Four strictly correlated electrons in a dot of 12 squares

In the continuous plane, the density ρ is constant on unit squares, listed with their lowest corners: A (4,0) 0.1, B (1,1) 0.5, C (3,1) 0.2, D (4,1) 0.1, E (0,2) 0.9, F (1,2) 0.6, G (2,2) 0.3, H (3,2) 0.2, J (4,2) 0.1, K (3,3) 0.3, L (4,3) 0.2, M (2,4) 0.5. Pairs at distance d repel with w = 1/d. V is the least mean repulsion of any plan, a joint distribution of the 4 positions with density ρ.

Bounds on V are rounded outwards (lower ones down, upper ones up). Gaps come from the printed numbers.

With ∫rρ = (8.8, 10.5) and ∫r²ρ ≈ 58.267, the mean d² of a pair is at most (2/3)(58.267 − 187.69/4) = 7.563, which would need a fixed centre of mass. As w is falling and convex in d², V ≥ 2.181.

A plan on cell centres becomes a continuous one, with the same distances, when all particles slide together across their cells. This one gives V ≤ 2.856:
probability | cells | d² | repulsion, rounded
0.1 | AEFK | 20, 13, 10, 1, 10, 5 | 0.224 + 0.277 + 0.316 + 1.000 + 0.316 + 0.447 = 2.580
0.2 | BEGL | 2, 2, 13, 4, 17, 5 | 0.707 + 0.707 + 0.277 + 0.500 + 0.243 + 0.447 = 2.881
0.1 | BEGM | 2, 2, 10, 4, 8, 4 | 0.707 + 0.707 + 0.316 + 0.500 + 0.354 + 0.500 = 3.084
0.1 | BEHM | 2, 5, 10, 9, 8, 5 | 0.707 + 0.447 + 0.316 + 0.333 + 0.354 + 0.447 = 2.604
0.1 | BFJM | 1, 10, 10, 9, 5, 8 | 1.000 + 0.316 + 0.316 + 0.333 + 0.447 + 0.354 = 2.766
0.1 | CEFK | 10, 5, 4, 1, 10, 5 | 0.316 + 0.447 + 0.500 + 1.000 + 0.316 + 0.447 = 3.026
0.1 | CEFM | 10, 5, 10, 1, 8, 5 | 0.316 + 0.447 + 0.316 + 1.000 + 0.354 + 0.447 = 2.880
0.1 | DEFK | 17, 10, 5, 1, 10, 5 | 0.243 + 0.316 + 0.447 + 1.000 + 0.316 + 0.447 = 2.769
0.1 | EFHM | 1, 9, 8, 4, 5, 5 | 1.000 + 0.333 + 0.354 + 0.500 + 0.447 + 0.447 = 3.081

For a lower bound, take any plan and round each coordinate up or down at random, independently and without bias, to a mesh of spacing h. That adds a variance of h²/6 on average, so if w″ ≤ κ the repulsion rises by at most κh²/6 for each pair and axis, or 2κh² in all. Lowering 1/d to (3c² − d²)/(2c³) for d < c makes κ = 2/c³. Whatever the plan, each cell's weight goes equally to its corners, giving node occupations m. So for any potential u on the nodes, the rounded plan costs at least the mesh bound, Σmu + min(repulsion − Σu), minimized over all their configurations. For h = 1 and c = 2.4, with an optimal u rounded:
y = 0, x = 4, 5: m = 0.025, 0.025; u = 0.115, 0
y = 1, x = 1, 2, 3, 4, 5: m = 0.125, 0.125, 0.05, 0.1, 0.05; u = 0.466, 0.552, 0.456, 0.307, 0.128
y = 2, x = 0, 1, 2, 3, 4, 5: m = 0.225, 0.5, 0.35, 0.175, 0.15, 0.05; u = 0.426, 0.674, 0.799, 0.705, 0.477, 0.219
y = 3, x = 0, 1, 2, 3, 4, 5: m = 0.225, 0.375, 0.225, 0.2, 0.2, 0.075; u = 0.433, 0.697, 0.814, 0.735, 0.515, 0.237
y = 4, x = 2, 3, 4, 5: m = 0.125, 0.2, 0.125, 0.05; u = 0.605, 0.545, 0.358, 0.16
y = 5, x = 2, 3: m = 0.125, 0.125; u = 0.291, 0.265
Rounded down, Σmu is 2.225 and the minimum is 0.0724, with particles at (4, 0), (1, 3), (1, 3) and (4, 3).

Finer meshes, with upper bounds from sliding plans across cells of side h (the best of which stands for V in gap/V), give
h | nodes | c | mesh bound | 2κh², rounded up | V ≥ | V ≤ | gap/V | time
1 | 25 | 2.4 | 2.297 | 0.290 | 2.007 | 2.856 | 32% | 0.04 s
1/2 | 73 | 1.9 | 2.489 | 0.146 | 2.343 | 2.690 | 13% | 1 s
1/3 | 145 | 1.6 | 2.564 | 0.109 | 2.455 | 2.653 | 7.5% | 12 s

Averages over the finest plan (uncertified):
one electron in | the others' centre | nearest neighbour
A, around (4.5, 0.5) | (1.9, 2.7) | 3.1
B, around (1.5, 1.5) | (2.4, 3.0) | 1.4
C, around (3.5, 1.5) | (1.7, 2.9) | 2.2
D, around (4.5, 1.5) | (1.7, 3.0) | 2.7
E, around (0.5, 2.5) | (2.8, 2.6) | 1.4
F, around (1.5, 2.5) | (2.3, 2.6) | 1.3
G, around (2.5, 2.5) | (2.1, 2.8) | 1.6
H, around (3.5, 2.5) | (1.6, 2.9) | 2.2
J, around (4.5, 2.5) | (1.7, 2.9) | 2.6
K, around (3.5, 3.5) | (1.8, 2.0) | 2.1
L, around (4.5, 3.5) | (1.4, 2.4) | 2.2
M, around (2.5, 4.5) | (2.1, 2.2) | 2.3